The saturation field of the spin-1 Heisenberg J₁–J₂ chain with single-ion anisotropy

Each site n ∈ ℤ has a spin Sₙ of length 1 (ħ = 1), and

H = H₀ − h Sᶻ_total, with H₀ = Σₙ [Sₙ·Sₙ₊₁ + 0.5 Sₙ·Sₙ₊₂ + (Sᶻₙ)²].

Bracket h_sat, the least h at which the polarized state is a ground state.

Bounds are rounded outwards (lower ones down, upper ones up), sometimes with a tiny safety margin.

The polarized state has ⟨H₀⟩ = 2 × 1 + 0.5 × 1 = 2.5 per site. A magnon (one spin lowered by a step) of momentum k costs h + T(k), with T(k) = −4 + 2 cos k + cos 2k.

With u = cos k, h + T = h + 2u² + 2u − 5. This is h − 1 at k = 0 and h − 5 at k = π. Over all k, the largest root in h occurs at cos k = −1/2. Below it a magnon lowers the energy, so h_sat ≥ h₁ = 5.5, where h + T = 2(u + 0.5)².

For each spin let ν = s − Sᶻ and β = S⁺/√(2s). Then, summing the quadratic form over sites, H = const + β†(h + T)β + V, with

V = Σₙ [νₙνₙ₊₁ + 0.5 νₙνₙ₊₂ + (h − 2) νₙ(νₙ − 1)/2].

At h = 5.5, with |A|² = A†A, β†(h + T)β = Σₙ [(1/4) |S⁺ₙ + S⁺ₙ₊₁ + S⁺ₙ₊₂|²]. Every part is nonnegative at h₁, so h_sat = h₁ exactly.

For comparison, H is the sum of the translates of

K = (1/2) (S₁·S₂ + S₂·S₃ + S₁·S₃) + (1/3) [(Sᶻ₁)² + (Sᶻ₂)² + (Sᶻ₃)²] − h[(1/3) (Sᶻ₁ + Sᶻ₂ + Sᶻ₃)],

whose polarized state lies below all its states with 1, 2, 3 and 4 magnons beyond h ≈ 5.50000, 4.401, 3.333 and 2.201 respectively (no larger number needs more than the highest of these), so h_sat ≤ 5.50001.

With coupling g on (Sᶻₙ)², and 2, 3 and 4 magnons kept within spans of only 32, 16 and 10 sites, which can understate or hide their binding:

g | h₁ | reached at | from 2 to 4 magnons | best upper bound on S₁…S₅
−1 | 3.5 | cos k = −1/2 | 3.5337 (N = 2) | 3.5640
0.25 | 4.75 | cos k = −1/2 | not needed | 4.7501
0.5 | 5 | cos k = −1/2 | not needed | 5.0001
1.5 | 6 | cos k = −1/2 | not needed | 6.0001
2 | 6.5 | cos k = −1/2 | not needed | 6.5001
3 | 7.5 | cos k = −1/2 | not needed | 7.5001